Dicke model of 5 + 2 qubits with a direct dipole coupling

Qubits with Pauli matrices X, Y, Z form groups of N = 5 and 2, and Σₛ sums over group s. They couple to an untruncated mode through q = a + a† and yₛ = ΣₛXᵢ/√Nₛ. In units of a's quantum,
H = a†a + 0.125Σ₁Zᵢ + 0.25Σ₂Zᵢ + 0.3qy₁ + 0.2qy₂ − 0.1y₁y₂.
Enclose the ground energy E over all spin sectors, and ⟨q²⟩.

Bounds are rounded outwards (lower ones down, upper ones up), and product states' energies are rounded up. Gaps come from the printed numbers.

With |A|² = A†A, a†a = |a − a†|²/4 + q²/4 − 1/2, so the commuting coordinates x = (q, y₁, y₂) have the potential xᵀKx/4, with K = [1, 0.6, 0.4; 0.6, 0, −0.2; 0.4, −0.2, 0]. The qubits' splittings are Δ = 0.25, 0.5. If each group were an oscillator (Holstein–Primakoff), the squared frequencies would be the eigenvalues of diag(1, 0.25, 0.5)(K + diag(0, 0.25, 0.5)), so z³ − 1.3125z² + 0.153125z + 0.028875 = 0 and z ≈ −0.0987, 0.252, 1.16. A negative root means that ⟨X⟩ = 0 is unstable at large N, so there is no estimate. A product state with ⟨X⟩ = 0.914, 0.839, and each mode in its best Gaussian state, gives E ≤ −1.4913. Ritz's method on 558 permutation-symmetric states about ⟨X⟩ = 0 gives E ≤ −1.5172, a gain of C ≈ 0.0259.

From below, subtract |A|²/4 for one operator A on each mode and each qubit, as if the ground state were a Gaussian in x.
For a: A = (a − a†) + 0.98q + 0.61y₁ + 0.33y₂. Its commutator leaves (0.98 − 1)/2 = −0.01.
For a qubit of group 1: A = −icY + 0.79(X − y₁/√5) + (0.12q + 0.27y₁ − 0.23y₂)/√5. Its own X has the weight 0.79 + (0.27 − 0.79)/5 = 0.686, so c = 0.25/0.686 ≈ 0.36443 makes the commutator supply 0.125Z. In the sum over the group, Σ(X − y/√N)² = N − y² and its cross terms cancel, so the group costs 5(c² + 0.79²)/4 ≤ 0.9462.
For a qubit of group 2: A = −icY + 0.96(X − y₂/√2) + (0.11q − 0.39y₁ + 0.86y₂)/√2. Its own X has the weight 0.96 + (0.86 − 0.96)/2 = 0.91, so c = 0.5/0.91 ≈ 0.54945, and the cost is 2(c² + 0.96²)/4 ≤ 0.6118.
Let W's rows be the linear forms in x that end each A. What is left of K is
K + diag(0, 0.79², 0.96²) − WᵀW = [0.0131, 0.0127, 0.0096; 0.0127, 0.027, −0.0038; 0.0096, −0.0038, 0.0202].
That is positive semidefinite, with the nonzero pivots 0.013, 0.015, 0.0015, so E ≥ −0.01 − 0.9462 − 0.6118 = −1.568.

With more digits, and with parts of W left out:
restriction | lower bound | gap/C | time
no x in the mode's A (adiabatic) | −1.993 | 18 | 20 ms
W diagonal | −2.162 | 25 | 20 ms
no q in the qubits' A | −1.563 | 1.8 | 20 ms
no y in the mode's A | −1.915 | 15 | 20 ms
no restriction | −1.5547 | 1.4 | 20 ms

Re-optimized squares give H + 0.05q² ≥ −1.3975 and H − 0.05q² ≥ −1.7872. Subtracting E ≤ −1.5172 and dividing shows 2.394 ≤ ⟨q²⟩ ≤ 5.4 in the ground state, where a's vacuum has 1.

With one thing changed, and C taken afresh in each row:
change | product state's ⟨X⟩ | its energy | oscillator estimate | E | gap/C
mode–qubit couplings × 0.25 | 0, 0 | −1.12500 | −1.15051 | [−1.14894, −1.14855] | 0.017
× 0.5 | 0, 0 | −1.1250 | −1.2055 | [−1.1854, −1.1830] | 0.041
× 0.75 | 0.769, 0.684 | −1.213 | unstable | [−1.294, −1.275] | 0.31
× 1.5 | 0.98, 0.948 | −2.5046 | unstable | [−2.5427, −2.5128] | 3.6
× 2 | 0.993, 0.98 | −4.0403 | unstable | [−4.0649, −4.0441] | 5.5
each N × 4 | 0.914, 0.839 | −5.965 | unstable | [−6.023, −5.983] | 2.2
each N × 20 | 0.914, 0.839 | −29.827 | unstable | [−29.883, −29.844] | 2.3